Replacing the long-range repulsion in a nine-dot piece of the triangular lattice by a short-range lower bound

The dots, with one orbital each, lie on a triangular grid:

 1   2       3   4
   5   6   7   8
         9

The 13 nearest-neighbour bonds are 1–2, 3–4, 5–6–7–8, 1–5, 2–5, 2–6, 3–7, 3–8, 4–8, 6–9 and 7–9. The Hamiltonian is H = −t Σ hᵢⱼ + U Σ nᵢ↑nᵢ↓ + Σ Vᵢⱼnᵢnⱼ, where hᵢⱼ = Σσ (c†ᵢσ cⱼσ + h.c.) hops along a bond. Here t = 1 and U = 20, so energies are in units of t. The last sum has each pair of dots once. At r spacings apart, Vᵢⱼ is 6/r rounded to 0.01.

E₀ is the lowest energy of this finite extended Hubbard model with three electrons. How much of the repulsion can a short-range model keep, while staying below it as an operator?

Bounds are rounded outwards (lower ones down, upper ones up), and the uniform repulsion W is rounded down. Errors come from the printed numbers.

Up to one-body terms the repulsion is ½Σᵢⱼ Vᵢⱼnᵢnⱼ, with Vᵢᵢ = U. Its rows for inequivalent dots are:
dot 1: 20.00, 6.00, 2.00, 1.50, 6.00, 3.46, 2.27, 1.66, 2.27
dot 2: 6.00, 20.00, 3.00, 2.00, 6.00, 6.00, 3.46, 2.27, 3.00
dot 5: 6.00, 6.00, 2.27, 1.66, 20.00, 6.00, 3.00, 2.00, 3.46
dot 6: 3.46, 6.00, 3.46, 2.27, 6.00, 20.00, 6.00, 3.00, 6.00
dot 9: 2.27, 3.00, 3.00, 2.27, 3.46, 6.00, 6.00, 3.46, 20.00

Put xᵢ = nᵢ − ρᵢ, with ρ = (0.56, 0.21, 0.21, 0.56, 0.24, 0.23, 0.23, 0.24, 0.52) rounded from the symmetry-averaged density of H's numerical ground state and adjusted so that Σxᵢ = 0; all eigenvalues below are on such neutral vectors. If V − W is positive semidefinite on them, dropping ½x·(V − W)x can only lower the energy. This is Onsager's argument, and it leaves the repulsion W and a one-body potential. The simpler model's ground state, tried in the full H, also gives an upper bound. A uniform on-site W can be as large as V's least eigenvalue, 11.826, whose charge pattern is (0.23, −0.25, 0.25, −0.23, −0.28, 0.55, −0.55, 0.28, 0.00). With W = 11.82, the dropped term's mean in H's numerical ground state is spread over V's eigenvectors as follows.

eigenvalue v | ⟨x²⟩ along it | ½(v − 11.82)⟨x²⟩
11.826 | 0.2916 | 0.001
12.497 | 0.3416 | 0.116
13.717 | 0.2211 | 0.210
13.929 | 0.2629 | 0.277
14.885 | 0.2931 | 0.449
15.077 | 0.2865 | 0.467
20.286 | 0.0873 | 0.370
27.072 | 0.0325 | 0.248

A small semidefinite program then chooses, for each of three ranges, a W that is positive semidefinite on neutral vectors and makes that mean nearly least, and V − W ⪰ 0 is checked exactly after rounding. The table has one entry of each symmetry class where some W isn't 0.

dot or pair | V | W on-site | W up to one bond | W up to two bonds
1 | 20.00 | 12.70 | 16.54 | 18.49
2 | 20.00 | 13.34 | 15.46 | 16.99
5 | 20.00 | 13.61 | 14.18 | 17.99
6 | 20.00 | 9.54 | 15.00 | 16.80
9 | 20.00 | 15.09 | 16.60 | 16.84
1–2 | 6.00 | 0 | 2.27 | 4.00
1–5 | 6.00 | 0 | 1.62 | 4.34
2–5 | 6.00 | 0 | 1.32 | 3.73
2–6 | 6.00 | 0 | 1.49 | 2.98
5–6 | 6.00 | 0 | 1.34 | 3.45
6–7 | 6.00 | 0 | 1.73 | 2.81
6–9 | 6.00 | 0 | 2.25 | 2.83
1–6 | 3.46 | 0 | 0 | 1.19
2–7 | 3.46 | 0 | 0 | 0.44
2–9 | 3.00 | 0 | 0 | 0.03
5–7 | 3.00 | 0 | 0 | 0.45
5–9 | 3.46 | 0 | 0 | 0.92

Each interacting model's energy is certified by Cholesky factorization in every spin sector, in about 0.03 s. The best determinant found gives 2.138, which is 0.202 above the last row's upper bound. Errors are measured from that bound, as shares of this correlation energy.

W | largest eigenvalue of V − W | dropped term's mean in H's state | Σ⟨nᵢ↑nᵢ↓⟩ in the simpler model | E₀ ≥ | E₀ ≤ | lower bound's error
none (Hartree) | 27.07 | 12.873 | 0.30 | −16.646 | 7.866 | 9199%
uniform on-site | 15.25 | 2.138 | 0.03 | −0.720 | 2.666 | 1315%
on-site | 14.25 | 1.331 | 0.02 | 0.211 | 2.474 | 854%
up to one bond | 8.02 | 0.384 | 0.01 | 1.516 | 1.977 | 208%
up to two bonds | 0.60 | 0.109 | 0.01 | 1.824 | 1.938 | 55%
all of V | 0.00 | 0.000 | 0.01 | 1.935 | 1.936 | –

Cutting V off in the fluctuations x, while keeping the one-body potential, isn't safe. Taking U alone or U and the bonds' Vᵢⱼ as W leaves least eigenvalues of −8.17 and −8.02 in V − W, and gives energies of about 6.363 and 1.698, the first of which is above E₀.